Is there a gap in a qubit chain with the moves 0010 ↔ 0011, 0101 ↔ 1111 and 0110 ↔ 1110?

Each site of an infinite chain has the states |0⟩, |1⟩, and H = Σhᵢ, where hᵢ acts on 4 consecutive sites as P₁ + P₂ + P₃ + 2P₄, with orthogonal projectors on
P₁: 2|0010⟩ − 3|0011⟩
P₂: 2|0101⟩ − 3|1111⟩
P₃: 2|0110⟩ − |1110⟩
P₄: the span of |1001⟩, |1011⟩
Bound Δ, the infimum of the positive spectrum over all finite defects and domain walls between zero-energy states.

All bounds are rounded outwards (lower ones down, upper ones up). The percentage width comes from the printed bounds, as does the percentage after “at least”, which is rounded down.

Up to period 3, the repeating pattern on which no term acts is 0.

Upper bounds. H maps a finite defect in such patterns only to other shapes and positions of it, and any positive level among these is at least Δ (z is the Bloch phase per step, tried at ±1). A search of hundreds of defects for low levels gave this example:
- …000 1 000… reaches more than 1000 shapes. Keeping 3, 10, 40, 200, 1000 of them, always adding the narrowest neighbour (widths up to 3, 5, 7, 9, 11), and minimizing ⟨H²⟩/⟨H⟩, which ignores zero modes, gives Δ ≤ 0.168, 0.06187, 0.0615798, 0.0615787, 0.0615787, the last at z = 1.

On 5 sites, h₁+h₂ splits the strings on which it acts into connected classes:
00010 00011 (and 2 more with this spectrum): [[4,−6], [−6,9]]/13, eigenvalues 0, 1
00100 00110 01110: [[20,−30,0], [−30,97,−26], [0,−26,13]]/65, characteristic polynomial x(65x² − 130x + 29), eigenvalues 0, (65 − 6√65)/65, (65 + 6√65)/65
00101 00111 01111: [[8,−6,−6], [−6,9,0], [−6,0,9]]/13, eigenvalues 0, 9/13, 17/13
01001 (and 3 more with this spectrum): 2
01010 10110 11110: [[20,0,−30], [0,182,−26], [−30,−26,58]]/65, characteristic polynomial 65x³ − 260x² + 212x − 8, eigenvalues 0.0396, 1.08, 2.88
01011 10101 11111: [[30,0,−6], [0,4,−6], [−6,−6,18]]/13, characteristic polynomial 169x³ − 676x² + 660x − 72, eigenvalues 0.124, 1.36, 2.51
10010 10011: [[30,−6], [−6,35]]/13, eigenvalues 2, 3

On 7 sites, h₁+h₂+h₃+h₄ has these lowest classes:
0000010 0000011 (and 6 more with this spectrum): [[4,−6], [−6,9]]/13, eigenvalues 0, 1
the 23 strings connected to 0000100: eigenvalues 0.0611, 0.143, 0.144, 0.193, …
the 32 strings connected to 0000101: eigenvalues 0.0869, 0.147, 0.153, 0.208, …
the 9 strings connected to 0001000: eigenvalues 0.0235, 0.143, 0.168, 0.785, …
0010000 0011000 0111000: [[20,−30,0], [−30,97,−26], [0,−26,13]]/65, characteristic polynomial x(65x² − 130x + 29), eigenvalues 0, (65 − 6√65)/65, (65 + 6√65)/65
0010001 0011001 0111001: [[20,−30,0], [−30,227,−26], [0,−26,143]]/65, characteristic polynomial 65x³ − 390x² + 589x − 120, eigenvalues 0.240, 2.09, 3.66
0010010 0010011 0011010 0011011 0111010 0111011: [[170,−30,−30,0,0,0], [−30,195,0,−30,0,0], [−30,0,97,0,−26,0], [0,−30,0,227,0,−26], [0,0,−26,0,13,0], [0,0,0,−26,0,143]]/65, eigenvalues 0.0794, 1.42, 2.06, 2.41, …
0101000 1011000 1111000: [[20,0,−30], [0,182,−26], [−30,−26,58]]/65, characteristic polynomial 65x³ − 260x² + 212x − 8, eigenvalues 0.0396, 1.08, 2.88

Lower bounds. Let εₘ be the least nonzero level of m consecutive terms with open ends. Terms more than 3 apart commute, so their products are ≥ 0, and ‖h‖ ≤ 2. Squaring the block and adding its translates, as Knabe did, then gives Δ ≥ (mεₘ − 3² × 2)/(m − 3), which no length below makes positive. More flexibly, a semidefinite program makes Σᵢⱼhᵢhⱼ/(m − |i − j|) − γΣhᵢ/m + Y⊗1 − 1⊗Y ≥ 0 on the block, where Y acts on the excited states of m − 1 terms, within each class of strings that they connect. Over all translates Y cancels and only distant products are missing, so H² ≥ γH and Δ ≥ γ.
m | largest matrix | εₘ ≥ | in the class of | unknowns in Y | γ | seconds
4 | 32 | 0.0234 | 0001000 | 136 | fails (≈ −0.059) | 0.09
5 | 125 | 0.0234 | 00010000 | 939 | 0.0567 | 0.9
6 | 330 | 0.0234 | 000100000 | 8408 | 0.0615785 | 111

What mattered at m = 5. Each version of that inequality is limited by a worst block state (uncertified), whose products at distance 0, 1, … add up to about the best γ, in units of its energy. With Y = 0 it has ≈0, 26, 8, 2, 64% of its energy on successive terms, whereas Y forces equal shares.
version | % of its energy in the leading parts of h | products by distance | γ
Y = 0 | P₂: 64, P₄: 26, P₁: 10 | 1.265, 0.317, −0.553, −2.378, ≈0 | none
no products beyond distance 3 | P₂: 41, P₁: 37, P₄: 13, P₃: 9 | 1.1340, −0.2070, −0.1815, −0.7446 | 0.000829
full | P₂: 38, P₁: 37, P₃: 15, P₄: 10 | 1.1028, −0.3184, −0.3285, −0.4215, 0.0223 | 0.0567

So 0.0615785 ≤ Δ ≤ 0.0615787, a width of under 0.001% of the upper bound. The level ε₆ ≤ 0.0235, with 3, 36, 61, ≈0, ≈0, ≈0% of its energy on successive terms (averaged over its degenerate states), lies at least 61% below Δ: the ends put it inside the bulk gap.